Bosons with three-body repulsion on the chain of linked squares at filling 1

Each site of the infinite chain of linked squares (rings ABAB, each joined to the next by a link between A sites) holds any number of bosons, n = b†b. An A site (1/2 of all) has 2 ring bonds and 1 link bond, and a B site has 2 ring bonds.
H = −Σ_ring K_ij − ¼ Σ_link K_ij + Σ u_i, with K_ij = b_i†b_j + h.c. and u = (4/3)n(n − 1)(n − 2).
Bound e, the lowest energy per site at mean density ⟨n⟩ = 1.

Bounds and percentage ranges are rounded outwards (lower ends down, upper ends up). Gaps and other percentages come from the printed numbers.

Anderson's bound writes H as a sum of overlapping cluster Hamiltonians h, each at least its lowest level. A chemical potential handles the density: replacing u by v = u + 1.2n shifts e by 1.2. Each h conserves N = Σ n, so small N can be diagonalized (levels at or near the minimum are rounded down, to certified floors). For the tail of large N, h is bounded by a sum of one-site floors, since ±K_ij ≤ n_i + n_j.
A ring bond, from A to B, has h = −K₁₂ + (4/9)v₁ + ½v₂. On |0, 2⟩, |1, 1⟩, |2, 0⟩ it is [1.2, −√2, 0; −√2, 17/15, −√2; 0, −√2, 16/15]. For N = 0…4 the lowest levels are 0, −0.434, −0.8678, −0.781, 0.143. For whole n the floor is (16/27)n³ − (16/9)n² + (97/135)n ≥ 3n − 104/15 on A and (2/3)n³ − 2n² + (14/15)n ≥ 3n − 6.8 on B, so h ≥ 3N − 206/15, which is at least 1.2666 from N = 5 on.
A link bond has h = −¼K₁₂ + (1/9)(v₁ + v₂). On |1, 1⟩, |2, 0⟩ (symmetrized) it is [4/15, −1/2; −1/2, 4/15]. For N = 0…4 the lowest levels are 0, −0.117, −0.2334, −0.224, −0.013. For whole n the floor is (4/27)n³ − (4/9)n² + (97/540)n ≥ 0.7n − 49/30 on each end, so h ≥ 0.7N − 49/15, which is at least 0.2333 from N = 5 on.
So e ≥ −1.2 − 0.8678 + 1/4 × (−0.2334) ≥ −2.127.

Trial states bound e from above. The best Gutzwiller product of one-site states that was found has probabilities P(0), P(1), … ≈ 0.268, 0.456, 0.257, 0.019, <0.001, … with |⟨b⟩| = 0.96 on A, and 0.293, 0.456, 0.236, 0.015, <0.001, … with |⟨b⟩| = 0.93 on B. From its unrounded amplitudes, on-site energy 0.1388 and hopping −1.9046 give e ≤ −1.765. Products of clusters of 2 sites, holding 1/2 of the ring bonds, give −1.795. Matrix-product states of bond dimension 2, 4, 8 and 12 give −1.849, −1.872, −1.877 and −1.877.

In the table, a cluster's bonds first have equal weights within a class, each with its share of its ends. Then each u, n and bond gets its own weight. The chemical potential is optimized for every entry. Sectors up to the listed N (lower for a row's smaller clusters) are certified one by one, on symmetric states, which hold the lowest level by Perron–Frobenius. A star is all the bonds at one site. A double star is a bond and every bond that touches it. 'With all neighbours' adds every adjacent site, and all bonds among them. A ball of radius 2 has the sites within two steps of one, and their bonds. Gaps from the reweighted bounds to −1.877 are relative to T = 1.97, the size of the hopping energy in the matrix-product state.
clusters | sites | N ≤ | states in the largest sector | e ≥ (equal) | e ≥ (reweighted) | gap | seconds
bonds | 2, 2 | 24 | 25 | −2.126 | −2.126 | 13% | 0.3
stars | 4, 3 | 13 | 308 | −1.961 | −1.944 | 3.4% | 0.9
4-rings + link bonds | 4, 2 | 10 | 91 | −1.948 | −1.946 | 3.5% | 0.1
double stars | 5, 6 | 15 | 2508 | −1.927 | −1.912 | 1.8% | 4
bonds with all neighbours | 5, 6 | 15 | 2508 | −1.919 | −1.906 | 1.5% | 2
4-rings with all neighbours | 6 | 18 | 9526 | −1.898 | −1.898 | 1.1% | 7
balls of radius 2 | 7, 6 | 21 | 93093 | −1.907 | −1.897 | 1.0% | 270

Once averaged over the lattice's symmetries, a state has the same ⟨n⟩, ⟨u⟩ and ⟨K⟩ throughout each class, and reweighting exploits that. The optimum of the equally weighted balls of radius 2 has these uncertified averages:
part | averages | its best share of the class's u or K
α: 1 A site of degree 3 | ⟨n⟩ = 1.01, ⟨u⟩ = 0.095 | 0.52
β: 2 B sites of degree 2 | ⟨n⟩ = 0.97, ⟨u⟩ = 0.074 | 0.86
γ: 1 A site of degree 3 | ⟨n⟩ = 1.04, ⟨u⟩ = 0.100 | 0.12
δ: 1 A site of degree 2 | ⟨n⟩ = 1.04, ⟨u⟩ = 0.097 | 0.28
ε: 2 B sites of degree 1 | ⟨n⟩ = 0.98, ⟨u⟩ = 0.058 | 0.05
2 ring bonds α–β | ⟨K⟩ = 1.87 | 0.51
1 link bond α–γ | ⟨K⟩ = 1.39 | 0.92
2 ring bonds β–δ | ⟨K⟩ = 1.90 | 0.34
2 ring bonds γ–ε | ⟨K⟩ = 1.94 | 0.06
ζ: 2 B sites of degree 2 | ⟨n⟩ = 0.97, ⟨u⟩ = 0.080 | 0.09
η: 2 A sites of degree 3 | ⟨n⟩ = 1.03, ⟨u⟩ = 0.107 | 0.08
κ: 2 A sites of degree 1 | ⟨n⟩ = 1.01, ⟨u⟩ = 0.072 | <0.01
4 ring bonds ζ–η | ⟨K⟩ = 1.87 | 0.09
2 link bonds η–κ | ⟨K⟩ = 1.79 | 0.08
After reweighting, ⟨u⟩ = 0.074 to 0.103 on A sites, ⟨u⟩ = 0.077 on B sites, ⟨K⟩ = 1.88 on ring bonds and ⟨K⟩ = 1.68 on link bonds. Leaving the weights of n, of u or of the bonds unoptimized gives −1.902, −1.902 or −1.906. With all weights free, also making equivalent sites agree on every P(n) up to n = 4 adds nothing visible. Thus −1.897 ≤ e ≤ −1.877, and the Gutzwiller bound is too high by 5.6% to 6.8% of T.

With the hopping scaled by s, using reweighted bonds with all neighbours:
s | e ≥ | Gutzwiller e ≤ | its largest |⟨b⟩|
1/4 | −0.453 | −0.405 | 0.90
1/2 | −0.925 | −0.839 | 0.92
3/4 | −1.411 | −1.295 | 0.94
5/4 | −2.408 | −2.246 | 0.97
3/2 | −2.915 (limited by the tail) | −2.734 | 0.98
2 | −3.938 | −3.727 | 0.99
As e is concave in s, the true hopping energy at s = 1 is at least (−3.938 + 1.877)/1 = −2.061 and at most (−1.877 + 0.925)/0.5 = −1.904.